Effective mass along ∇z from the ground state's density, in a base-centred orthorhombic lattice with space group Cmm2

In the infinite continuum, H = −∇² + (∇²√ρ)/√ρ has ground state √ρ, where

ρ = 1 − 0.5 C₁ − 0.3 C₂ + 0.3 C₃
C₁ = cos z
C₂ = sin z
C₃ = cos x cos y cos z

The coordinates are the phases of the reciprocal basis vectors, in which ∇² = ∂x² + 1.5∂y² + 2∂z². For small k along ∇z the lowest band is φ|k|². Bound φ = m/m*, which is also a mean-field condensate's superfluid fraction at this density.

Bounds are rounded outwards (lower ones down, upper ones up). Percentages come from the printed numbers.

For periodic u, the state √ρ exp(iκ(z + u)) has energy κ²J, where J = ⟨ρ|∇(z + u)|²⟩ is a mean over the cell. The best u is exact to order κ², so φ = min J/2. Subdividing the cell proves 0.14 ≤ ρ ≤ 1.86, so φ ≥ 0.14. By Cauchy–Schwarz, any conserved current also gives a lower bound. A uniform one gives φ ≥ 1/⟨1/ρ⟩ ≥ 0.77, and straight streamlines (Leggett) the mean of each line's harmonic mean, φ ≥ 0.79. At fixed z, ρ averages to 1 − 0.5 cos z − 0.3 sin z, so the best u(z) gives the harmonic mean of that, φ ≤ 0.82.

Any u has a residual r = ∇·ρ∇(z + u), and correcting it would lower J by exactly ⟨r (−∇·ρ∇)⁻¹ r⟩. Replacing ρ there by its extremes puts the minimum between J − R/0.14 and J − R/1.86, where R = ⟨r (−∇²)⁻¹ r⟩. These eleven waves are needed, with −∇²f = tf:

wave | t | mean square
f₁ = cos z | 2 | 1/2
f₂ = sin z | 2 | 1/2
f₃ = cos x cos y sin z | 4.5 | 1/8
f₄ = cos x cos y | 2.5 | 1/4
f₅ = cos 2z | 8 | 1/2
f₆ = sin 2z | 8 | 1/2
f₇ = cos x cos y cos 2z | 10.5 | 1/8
f₈ = cos x cos y sin 2z | 10.5 | 1/8
f₉ = cos 2x sin 2z | 12 | 1/4
f₁₀ = cos 2y sin 2z | 14 | 1/4
f₁₁ = cos 2x cos 2y sin 2z | 18 | 1/8

∇z·∇C₁ = −2 f₂, ∇z·∇C₂ = 2 f₁ and ∇z·∇C₃ = −2 f₃. So u = 0 has r = −0.6 f₁ + f₂ − 0.6 f₃ and R = 0.6²×(1/2)/2 + 1²×(1/2)/2 + 0.6²×(1/8)/4.5 ≈ 0.3500, giving −0.25 ≤ φ ≤ 0.91, which gains nothing from below. Next vary u in f₁, f₂ and f₃.

−∇·(C₁∇f₁) = 2 f₅
−∇·(C₂∇f₁) = 2 f₆
−∇·(C₃∇f₁) = 2 f₇
−∇·(C₁∇f₂) = 2 f₆
−∇·(C₂∇f₂) = −2 f₅
−∇·(C₃∇f₂) = 2 f₈
−∇·(C₁∇f₃) = (13/4) f₈
−∇·(C₂∇f₃) = (5/4) f₄ − (13/4) f₇
−∇·(C₃∇f₃) = (1/2) f₆ + (3/4) f₉ + (7/8) f₁₀ + (9/8) f₁₁

With coefficients c₁, c₂ and c₃, J = 2 + 0.6 c₁ − c₂ + 0.15 c₃ + c₁² + c₂² + 0.5625 c₃². Near its minimum, u = −0.3 f₁ + 0.5 f₂ − 0.13 f₃ has J ≈ 1.650 and
r = −0.015 f₃ − 0.04875 f₄ − 0.6 f₅ + 0.3395 f₆ + 0.30675 f₇ − 0.51125 f₈ + 0.02925 f₉ + 0.034125 f₁₀ + 0.043875 f₁₁.
Then R ≈ 0.0342 (its largest parts being 66% from f₅, 21% from f₆ and 9.1% from f₈), so 0.70 ≤ φ ≤ 0.82. The best u has the symmetry of ∇z·∇ρ, and all such waves up to a cutoff give:

symmetrized waves in u | J/2 ≤ | φ ≥ | φ ≤ | width/(1 − φ) | time
6 with t ≤ 4.5 | 0.83 | 0.70 | 0.82 | 61% | 1 ms
17 with t ≤ 10.5 | 0.806 | 0.788 | 0.805 | 8.6% | 1 ms
39 with t ≤ 20.5 | 0.8031 | 0.7997 | 0.8028 | 1.6% | 2 ms
87 with t ≤ 36 | 0.80245 | 0.80172 | 0.80240 | 0.34% | 3 ms
195 with t ≤ 64.5 | 0.80232 | 0.80216 | 0.80231 | 0.076% | 5 ms
436 with t ≤ 114 | 0.8022798 | 0.8022706 | 0.8022791 | 0.0043% | 25 ms
633 with t ≤ 150 | 0.8022782 | 0.8022756 | 0.8022780 | 0.0012% | 91 ms

So 1.2464507 ≤ m*/m ≤ 1.2464545. Second order in ρ − 1 gives 1 − 0.3500/2, which is provably too high, by about 11% of 1 − φ. Along ∇x, φ lies in [0.996, 0.997], so that direction is lighter. Along ∇y, φ lies in [0.995, 0.996], so that direction is lighter.

Changing the modulation gives:

ρ | second order | certified φ
1 − 0.25 C₁ − 0.15 C₂ + 0.15 C₃ | 0.956 | [0.955, 0.956]
1 − 0.3 C₂ + 0.3 C₃ | 0.950 | [0.948, 0.949]
1 − 0.5 C₁ + 0.3 C₃ | 0.870 | [0.857, 0.858]
1 − 0.5 C₁ − 0.3 C₂ | 0.830 | [0.812, 0.813]